Ground-state bootstrap of two coupled Kerr oscillators with one-photon driving

Bosonic modes a and b have, with no cut-off on the number of quanta,
  H = a†²a² + 2a†a − 0.5(a† + a) + b†²b² + 2b†b − 0.5(b† + b) − 2(a†b† + ab) − a†b†ab.
Bound its lowest eigenvalue E₀ on both sides.

Bounds, including derived ones, are rounded outwards (lower ones down, upper ones up). Widths and growth factors come from the printed numbers.

Means are taken in a ground state, averaged over (a, b) → (b, a) and complex conjugation, so they are real. The equations of motion are
  [a, H] = 2a†a² − b†ab + 2a − 2b† − 0.5
  [b, H] = −a†ab + 2b†b² − 2a† + 2b − 0.5
Stationarity, ⟨[O, H]⟩ = 0, gives
  O = a: 2⟨a†a²⟩ − ⟨b†ab⟩ + 2⟨a⟩ − 2⟨b⟩ − 0.5 = 0
  O = a²: 4⟨a†a³⟩ − 2⟨b†a²b⟩ + 6⟨a²⟩ − 4⟨b†a⟩ − ⟨a⟩ = 0
  O = ab: ⟨a†a²b⟩ + ⟨b†ab²⟩ − 2⟨a†a⟩ + 3⟨ab⟩ − 2⟨b†b⟩ − 0.5⟨a⟩ − 0.5⟨b⟩ − 2 = 0
  O = b: −⟨a†ab⟩ + 2⟨b†b²⟩ − 2⟨a⟩ + 2⟨b⟩ − 0.5 = 0
No operator lowers the ground energy, so ⟨O†[H, O]⟩ ≥ 0:
  O = a: −2⟨a†²a²⟩ + ⟨a†b†ab⟩ − 2⟨a†a⟩ + 2⟨ab⟩ + 0.5⟨a⟩ ≥ 0
  O = a†: 2⟨a†²a²⟩ − ⟨a†b†ab⟩ + 6⟨a†a⟩ − 2⟨ab⟩ − ⟨b†b⟩ − 0.5⟨a⟩ + 2 ≥ 0
  O = a†a: 2⟨ab⟩ + 0.5⟨a⟩ ≥ 0
  O = a†b: 3⟨a†²b†a²b⟩ − 3⟨a†b†²ab²⟩ + 2⟨a†a²b⟩ + 6⟨a†b†ab⟩ − 2⟨b†ab²⟩ − 3⟨b†²b²⟩ + 0.5⟨a†ab⟩ − 0.5⟨b†ab⟩ + 4⟨ab⟩ + 0.5⟨b⟩ ≥ 0

For a short certificate, H equals −3.2 + v†Gv, where the positive pivots of G's Gaussian elimination show that it is a sum of squares:
  v = (b†b, a†a, b, a, b†, a†, 1), G = [1, −0.5, 0.4, 0.26, −0.4, −0.26, −0.57; −0.5, 1, 0.26, 0.4, −0.26, −0.4, −0.57; 0.4, 0.26, 1.29, −0.08, 0, −1, −0.9; 0.26, 0.4, −0.08, 1.29, −1, 0, −0.9; −0.4, −0.26, 0, −1, 0.85, 0.08, 0.8; −0.26, −0.4, −1, 0, 0.08, 0.85, 0.8; −0.57, −0.57, −0.9, −0.9, 0.8, 0.8, 1.5], pivots ≈ 1.0, 0.75, 0.85, 0.54, 0.0052, 0.0011, 0.057
So E₀ ≥ −3.2.

By themselves, squares O†O with O above degree 2 add nothing, since their leading terms can't cancel. They count in the rows that impose both ⟨O†O⟩ ≥ 0 and ⟨O†[H, O]⟩ ≥ 0. The table has the least and greatest ⟨H⟩ that the constraints allow, for all O up to a degree, from exactly checked semidefinite duals. The width between them is relative to 1.51, the best upper bound's gain over the best coherent state, whose energy is about −1.191.

constraints | free moments | lower | upper | width | seconds
squares only | 21 | −2.724 | none | — | 0.03
both, degree 2 | 29 | −2.722 | −2.19 | 0.35 | 0.08
both, degree 3 | 66 | −2.70360 | −2.7004 | 0.0021 | 0.5
both, degree 4 | 123 | −2.70341552 | −2.70341549 | 2.0×10⁻⁸ | 5

A trial state with 30 oscillator states a mode gives E₀ ≤ −2.70341551. With constraints left out at degree 3, each bound's distance from the opposite end of the best interval, [−2.70341552, −2.70341551], grows by the factor in brackets:

restriction | lower | upper
O above degree 2 only annihilates | −2.719 (×84) | −2.52 (×61)
O above degree 2 has at most one creation operator | −2.7047 (×7.0) | −2.651 (×17)
no O above degree 2 mixes modes | −2.7078 (×24) | −2.53 (×58)
⟨O†[H, O]⟩ ≥ 0 only to degree 2, stationarity kept | −2.70384 (×2.3) | −2.675 (×9.4)
⟨O†O⟩ only to degree 2 | −2.7121 (×47) | −2.660 (×14)

With ⟨H⟩ at most the trial state's energy, the constraints bound other means, beside uncertified values.

mean of | certified at degree 3 | an optimum with squares only
a†a | [1.0548, 1.0559] | 1.05
a†²a² | [0.9273, 0.9287] | 0.93
a† + a | [1.6656, 1.6684] | 1.64
a†² + a² | [0.9020, 0.9032] | 0.86
a†b + b†a | [1.0202, 1.0217] | 0.98
a†b† + ab | [2.6590, 2.6604] | 2.68
a†b†ab | [1.7936, 1.7951] | 1.81

The best coherent state, rounded to a = 0.8 and b = 0.8, gives E₀ ≤ −1.190. On the Fock states |0, 0⟩, |0, 1⟩, |1, 0⟩, |1, 1⟩, |2, 2⟩,
  H = [0, −0.5, −0.5, −2, 0; −0.5, 2, 0, −0.5, 0; −0.5, 0, 2, −0.5, 0; −2, −0.5, −0.5, 3, −4; 0, 0, 0, −4, 8],
and the vector (1, 0.23, 0.23, 0.73, 0.3) gives E₀ ≤ −1.6. The ratio ⟨a†²a²⟩/⟨a†a⟩² is in [0.8317, 0.8348], so the number distribution is narrower than Poisson's. The covariance of a†a and b†b is positive, in [0.6786, 0.6825].